Local energies of the spin-½ XXZ J₁–J₃ chain with a field along z

Each site n ∈ ℤ has a spin Sₙ of length ½ (ħ = 1), and

H = Σₙ [SˣₙSˣₙ₊₁ + SʸₙSʸₙ₊₁ + 2 (SᶻₙSᶻₙ₊₁ + SᶻₙSᶻₙ₊₃) + SˣₙSˣₙ₊₃ + SʸₙSʸₙ₊₃ − 0.5 Sᶻₙ].

Bound the ground-state energy per site, e, by Barta's inequality with Jastrow functions.

Bounds are rounded outwards (lower ones down, upper ones and ⟨H⟩ up), but a fraction's decimal after ≈ is rounded to the nearest. Gaps come from the printed bounds.

Turning S₁, S₃, … by π about z leaves no positive off-diagonal element. The ground state is then nonnegative, so for any ψ > 0, e is an average of the local energy Hψ/ψ per site over configurations, and at least its minimum.

For ψ = 1 the local energy is 0.75 on the repeated pattern ↑, 1.25 on ↓, −2 on ↑↓, −1/12 on ↑↑↓, −0.625 on ↑↑↑↓ and −0.5 on ↑↑↓↓, and a search of all patterns finds nothing lower than −2.

For ψ = Πₙ u^(2 SᶻₙSᶻₙ₊₁), lowering Sᶻₙ and raising Sᶻₙ₊₁ multiplies ψ by u^(−2Sᶻₙ₋₁ + 2Sᶻₙ₊₂); lowering Sᶻₙ and raising Sᶻₙ₊₃, by u^(−2Sᶻₙ₋₁ − 2Sᶻₙ₊₁ + 2Sᶻₙ₊₂ + 2Sᶻₙ₊₄) (with the values before the move).

pattern | local energy | at u = 3/4
↑ | 0.75 | 0.7500
↓ | 1.25 | 1.2500
↑↓ | −1 − 0.5(u² + u⁴) | −1.4395
↑↑↓ | −1/12 | −0.0833
↑↑↓↓ | −0.25 − 0.25u⁻² | −0.6944
↑↑↑↓↓↓ | −2/3 − (1/6)(u⁻⁴ + u⁻²) | −1.4897

Each piece of the local energy depends on at most six consecutive spins, so a configuration is a path through overlapping words, and the lowest is a cycle. The table shows a few, including the lowest from a search of them all, the pattern ↑↑↑↓↓↓, so e ≥ −362/243 ≈ −1.4897.

For ψ = Πₙ u^(2 SᶻₙSᶻₙ₊₁) v^(2 SᶻₙSᶻₙ₊₂), lowering Sᶻₙ and raising Sᶻₙ₊₁ multiplies ψ by u^(−2Sᶻₙ₋₁ + 2Sᶻₙ₊₂) v^(−2Sᶻₙ₋₂ + 2Sᶻₙ₋₁ − 2Sᶻₙ₊₂ + 2Sᶻₙ₊₃); lowering Sᶻₙ and raising Sᶻₙ₊₃, by u^(−2Sᶻₙ₋₁ − 2Sᶻₙ₊₁ + 2Sᶻₙ₊₂ + 2Sᶻₙ₊₄) v^(−2Sᶻₙ₋₂ + 2Sᶻₙ₊₁ − 2Sᶻₙ₊₂ + 2Sᶻₙ₊₅).

pattern | local energy | at u = 9/10, v = 13/11
↑ | 0.75 | 0.7500
↓ | 1.25 | 1.2500
↑↓ | −1 − 0.5(u²v⁻⁴ + u⁴v⁻⁴) | −1.3758
↑↑↓ | 0.25 − (1/3)v² | −0.2156
↑↑↑↓↓ | −0.25 − 0.2(u⁻²v² + u⁻²v⁴ + v²) | −1.3559
↑↑↑↓↓↓ | −2/3 − (1/6)(u⁻⁴v⁴ + u⁻²) | −1.3680

With words of eight spins, the search finds no cycle below the pattern ↑↓, so e ≥ −1.3758.

For ψ = Πₙ u^(2 SᶻₙSᶻₙ₊₁) v^(2 SᶻₙSᶻₙ₊₂) w^(2 SᶻₙSᶻₙ₊₃), lowering Sᶻₙ and raising Sᶻₙ₊₁ multiplies ψ by u^(−2Sᶻₙ₋₁ + 2Sᶻₙ₊₂) v^(−2Sᶻₙ₋₂ + 2Sᶻₙ₋₁ − 2Sᶻₙ₊₂ + 2Sᶻₙ₊₃) w^(−2Sᶻₙ₋₃ + 2Sᶻₙ₋₂ − 2Sᶻₙ₊₃ + 2Sᶻₙ₊₄); lowering Sᶻₙ and raising Sᶻₙ₊₃, by u^(−2Sᶻₙ₋₁ − 2Sᶻₙ₊₁ + 2Sᶻₙ₊₂ + 2Sᶻₙ₊₄) v^(−2Sᶻₙ₋₂ + 2Sᶻₙ₊₁ − 2Sᶻₙ₊₂ + 2Sᶻₙ₊₅) w^(−2Sᶻₙ₋₃ + 2Sᶻₙ₊₆).

pattern | local energy | at u = 7/10, v = 25/24, w = 3/4
↑ | 0.75 | 0.7500
↓ | 1.25 | 1.2500
↑↓ | −1 − 0.5(u²v⁻⁴w⁴ + u⁴v⁻⁴w²) | −1.1232
↑↑↓ | 0.25 − (1/3)v²w⁻⁴ | −0.8931
↑↑↓↓ | −0.25(u⁻²v⁴ + v⁴w⁻²) | −1.1240

With words of ten spins, the search finds no cycle below the pattern ↑↑↓↓, so e ≥ −1.1240.

A matrix-product state of bond dimension 32 gives e ≤ −1.085. Each row below optimizes one factor for every product of z components of its type, but for the conserved total, whose factor affects only ⟨H⟩ and is tuned for that. The factors printed above were simplified, so a row of the same type can do better. A gap is the distance to −1.085 as a fraction of |e| ≈ 1.085.

products | factors | e ≥ | gap | some lowest patterns | ⟨H⟩ in ψ | time without ⟨H⟩
pairs, distance ≤ 1 | 1 | −1.456 | 34% | ↑↓, ↑↑↑↓↓↓ | −0.661 | 0.01 s
pairs, distance ≤ 2 | 2 | −1.371 | 26% | ↑↓, ↑↑↑↓↓, ↑↑↑↓↓↓ | −0.584 | 0.01 s
pairs, distance ≤ 3 | 3 | −1.124 | 3.6% | ↑↓, ↑↑↓↓, ↑↑↑↑↑↓↓↓↓↓ | −0.884 | 0.02 s
pairs, distance ≤ 4 | 4 | −1.113 | 2.6% | ↑↓, ↑↑↑↓↓↓, ↑↑↓↑↓↓ | −0.889 | 0.05 s
pairs, distance ≤ 5 | 5 | −1.105 | 1.8% | ↑↓, ↑↑↑↓↓↓↑↓↑↓ | −0.903 | 0.2 s
pairs, distance ≤ 6 | 6 | −1.104 | 1.8% | ↑↓, ↑↑↑↓↓↓, ↑↑↓↓↑↓↑↓ | not computed | 0.9 s
degree ≤ 4, distance ≤ 4 | 14 | −1.112 | 2.5% | ↑↓, ↑↑↓, ↑↑↑↓↓↓ | −0.850 | 0.1 s
degree ≤ 4, distance ≤ 5 | 25 | −1.102 | 1.6% | ↑↓, ↑↑↑↓↓↓, ↑↑↑↓↓↑↓↓ | −0.914 | 1 s

So local energies and that state give −1.102 ≤ e ≤ −1.085. The lower bound comes from the optimized factors of the row “degree ≤ 4, distance ≤ 5”, by a separate certificate that is not printed. For comparison, locally translation-invariant density matrices on seven spins give e ≥ −1.105 (0.2 s).